Choosing moments to bound the energy of a 16-site piece of the square lattice in the Hubbard model

The sites, with one orbital each, lie on a square grid:

 1   2   3   4
 5   6   7   8
 9  10  11  12
13  14  15  16

The 24 nearest-neighbour bonds are 1–2–3–4, 5–6–7–8, 9–10–11–12, 13–14–15–16, 1–5, 2–6, 3–7, 4–8, 5–9, 6–10, 7–11, 8–12, 9–13, 10–14, 11–15 and 12–16. The Hamiltonian is H = −Σ tᵢⱼhᵢⱼ + U Σ nᵢ↑nᵢ↓, where hᵢⱼ = Σσ (c†ᵢσ cⱼσ + h.c.) hops along a bond. The hopping tᵢⱼ is 0.5 on the diagonals 1–6, 2–5, 2–7, 3–6, 3–8, 4–7, 5–10, 6–9, 6–11, 7–10, 7–12, 8–11, 9–14, 10–13, 10–15, 11–14, 11–16 and 12–15, and 1 on the other bonds, with U = 12.

E₀ is the lowest energy of this finite lattice model with 15 electrons. Which of nine families of constraints raise a lower bound on it most?

Bounds are rounded outwards (lower ones down, upper ones up), and in the table of candidates, shares between 1.5% and 2% are rounded down. Unless stated otherwise, gaps and percentages come from the printed numbers.

The one-electron levels are −4.545, −2.736 (twice), −1.427, −0.500 (twice), 0.191 (twice), 1.045, 1.309 (twice), 1.500 (twice), 1.736 (twice) and 1.927, so 15 free electrons leave an open shell, with three in the two orbitals at 0.191, at a total of −24.32. With the interaction, the best determinant found gives E₀ ≤ −5.549, and a matrix-product state of bond dimension 200 gives E₀ ≤ −7.390. Their difference, 1.841, serves as the correlation energy.

A ground state chosen with total Sᶻ = ½ makes the matrix ⟨A†B⟩ positive semidefinite for A, B in any list of operators, and has ⟨A†(Σnᵢ − 15)⟩ = ⟨A†(Sᶻ − ½)⟩ = 0, so the least ⟨H⟩ under these conditions is a lower bound. The first list has 1, cᵢσ, nᵢ, nᵢ↑nᵢ↓, cᵢ↑cᵢ↓, the spins Sᵢ and their adjoints. Averaging over the eight permutations of the sites that preserve H leaves 255 unknown moments, and the bound is −24.276. No state has the optimal moments found. They make site 1 empty, single and double with probabilities p₀ = 0.000, p₁ = 1.000 and p₂ = 0.000, for which Cauchy–Schwarz limits √(⟨h₁₂⟩² + ⟨h₁₅⟩²) to √(8p₁)(√p₀ + √p₂) = 0.00, yet they have √(1.111² + 1.111²) = 1.57.

At site 1 the equations of motion are
  [c₁↑, H] = −c₂↑ − c₅↑ − 0.5c₆↑ + 12n₁↓c₁↑,
  [n₁↓c₁↑, H] = 12n₁↓c₁↑ − (n₁↓c₂↑ − S⁻₁c₂↓ + c†₂↓c₁↑c₁↓) − (n₁↓c₅↑ − S⁻₁c₅↓ + c†₅↓c₁↑c₁↓) − 0.5(n₁↓c₆↑ − S⁻₁c₆↓ + c†₆↓c₁↑c₁↓).
They suggest some of these nine candidates, each taken together with adjoints, spin-rotated images and i ↔ j:
- Hubbard operators: nᵢ↓cᵢ↑ on the 16 sites
- hops: Σσ c†ᵢσ cⱼσ on the 24 nearest-neighbour bonds
- singlet pairs: cᵢ↑cⱼ↓ − cᵢ↓cⱼ↑ on the 24 nearest-neighbour bonds
- spin-dressed electrons: Sᶻᵢcⱼ↑ + S⁻ᵢcⱼ↓ on the 24 nearest-neighbour bonds
- charge-dressed electrons: nᵢcⱼ↑ on the 24 nearest-neighbour bonds
- pair-dressed holes: c†ⱼ↓cᵢ↑cᵢ↓ on the 24 nearest-neighbour bonds
- spin twists: Sᵢ×Sⱼ on the 24 nearest-neighbour bonds
- three-site density matrices: ρ ⪰ 0 on the 52 connected triples
- stationarity conditions: ⟨[H, A†B]⟩ = 0, true of any eigenstate, for A and B of the form cᵢ↑ or nᵢ↓cᵢ↑

Each round tries every candidate left. The table gives the share of the remaining gap that it closes, and the best is kept. A row ends when its family is kept, and too large means over 3500 moments. Nothing tried in round 6 reaches 2%, so we stop there. Figures for sets whose bounds aren't printed use unrounded values.

candidate | round 1 | round 2 | round 3 | round 4 | round 5 | round 6
Hubbard operators | 81%
hops | 26% | 0% | 0.1% | 0.4% | 0.2% | 0.1%
singlet pairs | 29% | 0% | 0% | 0.4% | 0.3% | 0.2%
spin-dressed electrons | 0% | 40%
charge-dressed electrons | 34% | 7% | 12% | 3%
pair-dressed holes | 30% | 1% | 3% | 1.8% | too large | too large
spin twists | 0% | 0% | 7% | 0% | <0.1% | 0%
three-site density matrices | 58% | 13% | 27%
stationarity conditions | 0% | <0.1% | 0.2% | 3% | 3%

round | added | moments | largest block | seconds for the kept set | E₀ ≥ | gap/correlation energy
1 | Hubbard operators | 363 | 12 | 0.2 | −10.572 | 173%
2 | spin-dressed electrons | 1011 | 20 | 1.3 | −9.296 | 104%
3 | three-site density matrices | 1954 | 20 | 6.4 | −8.775 | 75%
4 | charge-dressed electrons | 2875 | 32 | 15 | −8.730 | 73%
5 | stationarity conditions | 2958 | 32 | 20 | −8.684 | 70%

The spin-dressed electrons work together with the Hubbard operators: they raise the bound by under 0.001 in round 1, but by 1.276 in round 2. Once the Hubbard operators are in, the gain from three-site density matrices falls from 9.863 to 0.416. Leaving one family out of the final set multiplies its gap by 3.6 (Hubbard operators), 1.86 (spin-dressed electrons), 1.29 (three-site density matrices), 1.04 (charge-dressed electrons) and 1.04 (stationarity conditions).

Here are some uncertified moments of the optima found, beside the symmetry-averaged trial state's. Spin correlations are left out where the energy needn't fix them yet.

moment | round 1 | round 2 | round 5 | trial state
⟨n₁⟩ | 0.967 | 0.973 | 0.979 | 0.974
⟨n₂⟩ | 0.938 | 0.946 | 0.950 | 0.951
⟨n₆⟩ | 0.906 | 0.886 | 0.871 | 0.874
⟨n₁↑n₁↓⟩ | 0.019 | 0.019 | 0.019 | 0.016
⟨n₂↑n₂↓⟩ | 0.026 | 0.024 | 0.025 | 0.022
⟨n₆↑n₆↓⟩ | 0.030 | 0.027 | 0.027 | 0.025
⟨h₁₂⟩ | 0.610 | 0.531 | 0.505 | 0.460
⟨h₂₃⟩ | 0.612 | 0.543 | 0.493 | 0.424
⟨h₂₆⟩ | 0.593 | 0.483 | 0.469 | 0.396
⟨h₆₇⟩ | 0.583 | 0.564 | 0.569 | 0.467
⟨S₁·S₂⟩ | – | −0.440 | −0.392 | −0.383
⟨S₂·S₃⟩ | – | −0.365 | −0.307 | −0.292
⟨S₂·S₆⟩ | – | −0.297 | −0.211 | −0.202
⟨S₆·S₇⟩ | – | −0.283 | −0.209 | −0.186

With the multipliers checked in interval arithmetic, the families kept give −8.684 ≤ E₀ ≤ −7.390. For other values of U, here is the bracket with the first list and Hubbard operators, and the share of it that one more family closes.

U | −8 | −2 | 1 | 2 | 4 | 8 | 16
E₀ ≤ | −65.393 | −32.071 | −20.726 | −17.851 | −13.397 | −9.208 | −6.284
E₀ ≥ | −69.002 | −33.375 | −21.415 | −19.231 | −16.178 | −12.617 | −9.253
hops | 0% | 0% | 0% | 0% | 0% | 0% | 0%
singlet pairs | 0% | 0% | 0% | 0% | 0% | 0% | 0%
spin-dressed electrons | 5% | 9% | 20% | 31% | 35% | 38% | 39%
charge-dressed electrons | 17% | 13% | 6% | 8% | 8% | 7% | 6%
pair-dressed holes | 8% | 5% | 2% | 2% | 1% | 1% | 1%
spin twists | 0% | 0% | 0% | 0% | 0% | 0% | 0%
three-site density matrices | 10% | 2% | 0.1% | 1% | 3% | 9% | 16%
stationarity conditions | 0.3% | 0.1% | 0.1% | 0.1% | 0.1% | <0.1% | <0.1%